Bottom of the lowest band, from local energies, in a face-centred cubic lattice with space group Fd3̄

A particle in the infinite continuum has H = −∇² + V, where

V = −1.5 C₁
C₁ = cos(5x + 3y + z) + cos(5x + 3y − z) − cos(5x − 3y + z) + cos(5x − 3y − z) + cyclic

Lengths are in units of a/2π and energies of (2πħ/a)²/2m, for a cube of side a. Reciprocal vectors G = (h, j, l) have integer entries that are all even or all odd, and |G|² = h² + j² + l². Bound the least energy E₀, which is measured from V's mean. “+ cyclic” adds the two images, under x → y → z → x, of all the terms before it in its sum.

Bounds and percentage ranges are rounded outwards (lower limits down, upper ones up). Percentages come from the printed numbers.

Term by term V ≥ −(1.5×12) = −18, and subdividing the cell proves V ≥ v = −12.8. To improve on E₀ ≥ −12.8, write H = (∇ + ∇S)†·(∇ + ∇S) + ε, with S real and periodic. Here ε = V + ∇²S − |∇S|² is the local energy of exp(−S). The first term is nonnegative and annihilates exp(−S), so min ε ≤ E₀ ≤ max ε (Barta).

Build S from C₁. Each symmetrized wave C below has −∇²C = tC, so its coefficient in ∇Cᵢ·∇Cⱼ is that in CᵢCⱼ times (tᵢ + tⱼ − t)/2.

wave | t | size at most
C₁ | 35 | 12
C₂ = cos 4x sin 2y sin 2z + cyclic | 24 | 3
C₃ = sin 4x sin 4y cos 2z + cyclic | 36 | 3
C₄ = cos(6x + 2y) − cos(6x − 2y) + cyclic | 40 | 6
C₅ = cos 6x cos 2y cos 2z + cyclic | 44 | 3
C₆ = sin 6x sin 2y cos 4z + cyclic | 56 | 3
C₇ = sin 8x cos 2y sin 4z + cyclic | 84 | 3
C₈ = cos 8x cos 4y cos 4z + cyclic | 96 | 3
C₉ = cos(10x + 2z) − cos(10x − 2z) + cyclic | 104 | 6
C₁₀ = cos 8x sin 2y sin 6z + cyclic | 104 | 3
C₁₁ = sin 8x sin 4y cos 6z + cyclic | 116 | 3
C₁₂ = cos(10x + 6y) − cos(10x − 6y) + cyclic | 136 | 6
C₁₃ = cos 10x cos 6y cos 2z + cyclic | 140 | 3

C₁² = 6 − 4 C₂ + 4 C₃ + C₄ + 4 C₅ + 4 C₆ − 4 C₇ + 4 C₈ − C₉ − 4 C₁₀ − 4 C₁₁ + C₁₂ + 2 C₁₃, so |∇C₁|² = 210 − 92 C₂ + 68 C₃ + 15 C₄ + 52 C₅ + 28 C₆ + 28 C₇ − 52 C₈ + 17 C₉ + 68 C₁₀ + 92 C₁₁ − 33 C₁₂ − 70 C₁₃

For S = s₁C₁, ε has mean −210 s₁², and its terms include C₁ times −1.5 − 35 s₁.

The coefficient −3/70 would make ∇²S cancel V. Tuned for a term-by-term estimate, S = −0.043 C₁ gives
ε = −0.38829 + 0.005 C₁ + 0.170108 C₂ − 0.125732 C₃ − 0.027735 C₄ − 0.096148 C₅ − 0.051772 C₆ − 0.051772 C₇ + 0.096148 C₈ − 0.031433 C₉ − 0.125732 C₁₀ − 0.170108 C₁₁ + 0.061017 C₁₂ + 0.12943 C₁₃.
The waves add up to at most 3.8320 in size, so E₀ ≥ −4.221.

Tuned for the true minimum, S = −0.042 C₁ gives
ε = −0.37044 − 0.03 C₁ + 0.162288 C₂ − 0.119952 C₃ − 0.02646 C₄ − 0.091728 C₅ − 0.049392 C₆ − 0.049392 C₇ + 0.091728 C₈ − 0.029988 C₉ − 0.119952 C₁₀ − 0.162288 C₁₁ + 0.058212 C₁₂ + 0.12348 C₁₃.
Subdivision proves −1.408 ≤ ε ≤ 0.26 everywhere.

Since min ε is concave in S, it can be maximized numerically, and then proved by subdivision. The listed waves join S in order of their terms' sizes in the last ε above. The shortfall is measured from the upper end of −0.3859 ≤ E₀ ≤ −0.3858, which Ritz's method and a Schur complement give in 445 fully symmetric functions (the ground state is positive, so it has that symmetry).

waves in S | rounded coefficient of C₁ | E₀ ≥ | relative shortfall | time
C₁ | −0.043 | −1.404 | 264% | 0.6 s
+ C₂, C₁₁ | −0.041 | −1.044 | 171% | 0.9 s
+ C₃, C₁₀, C₁₃ | −0.042 | −0.945 | 145% | 1.2 s
+ C₄, C₅, C₆, C₇, C₈, C₉, C₁₂ | −0.043 | −0.465 | 21% | 1.4 s

The dual of the first row minimizes the energy over densities subject only to the uncertainty relation ⟨−∇²⟩ ≥ (1225/4) ⟨C₁⟩²/⟨210 − 92 C₂ + 68 C₃ + 15 C₄ + 52 C₅ + 28 C₆ + 28 C₇ − 52 C₈ + 17 C₉ + 68 C₁₀ + 92 C₁₁ − 33 C₁₂ − 70 C₁₃⟩. These means are uncertified:

mean of | relaxed density | ground state
C₁ | 1.9 | 0.5
−∇² | 1.4 | 0.39

Second-order perturbation theory gives −1.5²×6/35 ≈ −0.385714, which is provably too high, by 0.022% to 0.049% of |E₀|.